12 repelling beads joined by 18 springs

Classical beads a to l move in three dimensions. Each of the springs ab, ae, bc, bf, cd, cg, cl, de, dg, dl, ef, gh, gl, hi, hk, ij, jk, jl has the energy r²/2, and each of the 66 pairs of beads adds −ln r, r being their distance. Springs can cross. Enclose the lowest energy E₀.

Bounds are rounded outwards (lower ones down, upper ones up), the best c down, and energies in other dimensions up. Unless stated otherwise, gaps come from the printed bounds.

For any w > 0, −ln r ≥ m(w) − wr²/2 with m = (1 + ln w)/2, and equality at w = 1/r². Giving each pair a weight w leaves Σ m(w) plus a quadratic form in the positions, with the matrix Ω = L − L(w), where L is the springs' graph Laplacian and L(w) that of the weights. So Ω ⪰ 0 proves E₀ ≥ Σ m(w).

Equal weights. The degrees are 2, 3, 4, 4, 3, 2, 4, 3, 2, 3, 2, 4, and det(λ − L) = λ(λ − 2)²(λ − 4)(λ² − 6λ + 2)(λ² − 6λ + 6)(λ² − 8λ + 14)². Its lowest nonzero root, 0.35425, must cover the eigenvalue 12w of L(w), so w = 0.02952 (rounded down) and E₀ ≥ −83.25.

Paths. There are 18, 24, 12, 8, 4 pairs at graph distances D = 1, 2, 3, 4, 5. Try w = c/D². By Cauchy–Schwarz a pair's r² is at most D times the sum of r² along a shortest path, so it loads each spring there by c/D, shared equally among such paths. The loads, divided by c, are
bc de gh jl: 1 + 5/2 + 4/3 + 4/4 + 2/5 = 6.2333
cg cl dg dl: 1 + 2/2 + 3/3 + 2/4 + 1/5 = 3.7
ab ae bf ef hi hk ij jk: 1 + 2/2 + 1/3 + 1/4 + 1/5 = 2.7833
cd gl: 1 + 2/2 = 2
Loads up to 1 keep Ω ⪰ 0, so c ≈ 0.1604. The unrounded c gives m ≈ −0.4150, −1.1081, −1.5136, −1.8012, −2.0244 and E₀ ≥ −74.74. Testing Ω directly allows c = 0.221, for −64.17.

Free weights. E is convex in the Gram matrix of the beads, so its minimum in 11 dimensions is easy to find, and its unrounded distances give the best w, here rounded down.
pairs | D | r | w | m | r in 3D
ab ae bf ef hi hk ij jk | 1 | 1.510 | 0.438 | 0.0872 | 1.51
bc de gh jl | 1 | 2.845 | 0.123 | −0.5478 | 2.84
cd gl | 1 | 0.906 | 1.21 | 0.5953 | 0.91
cg cl dg dl | 1 | 1.853 | 0.291 | −0.1172 | 1.85
ac ad cf df gi gk il kl | 2 | 4.053 | 0.0608 | −0.9001 | 4.05
af ik | 2 | 1.496 | 0.446 | 0.0963 | 1.50
bd ce gj hl | 2 | 3.053 | 0.107 | −0.6175 | 3.05
be hj | 2 | 1.360 | 0.54 | 0.1919 | 1.36
bg bl ch cj dh dj eg el | 2 | 4.647 | 0.0463 | −1.0363 | 4.65
ag al ci ck di dk fg fl | 3 | 5.764 | 0.0301 | −1.2516 | 5.70–5.82
bh bj eh ej | 3 | 7.472 | 0.0179 | −1.5115 | 7.47
ah aj bi bk ei ek fh fj | 4 | 8.592 | 0.0135 | −1.6525 | 8.53–8.65
ai ak fi fk | 5 | 9.712 | 0.0106 | −1.7735 | 9.71
Ω has the diagonal 0.448, 1.199, 1.704, 1.704, 1.199, 0.448, 1.704, 1.199, 0.448, 1.199, 0.448, 1.704, and exact elimination finds only the positive pivots 0.448, 0.494, 0.396, 0.999, 0.02, 0.004, 0.815, 0.508, 0.005, 0.01, 0.002. So E₀ ≥ −54.530. Weights of 14 digits (0.01 s) give −54.4812, and with the best of 150 descents in 3D,
−54.4812 ≤ E₀ ≤ −54.4799.

Relative to the spring energy, which the virial theorem fixes at 33, the gap is 87% with equal weights, 61% with paths, 29% with the best c and 0.0039% with free weights. The relaxed optimum spans 5 dimensions (numerically), with Σx² = 151, 1.34, 1.34, 1.12, 1.12 along its principal axes. The trial has Σx² = 151, 2.45, 2.45. Of the gap, from unrounded values, under 0.1% is the quadratic form Ω, and the tangents lose over 99.9%, led by the rows of ag (68.6%) and ah (31.3%). The best energies found in 1D (−50.9350) and in 2D (−54.1222) obey the same bound.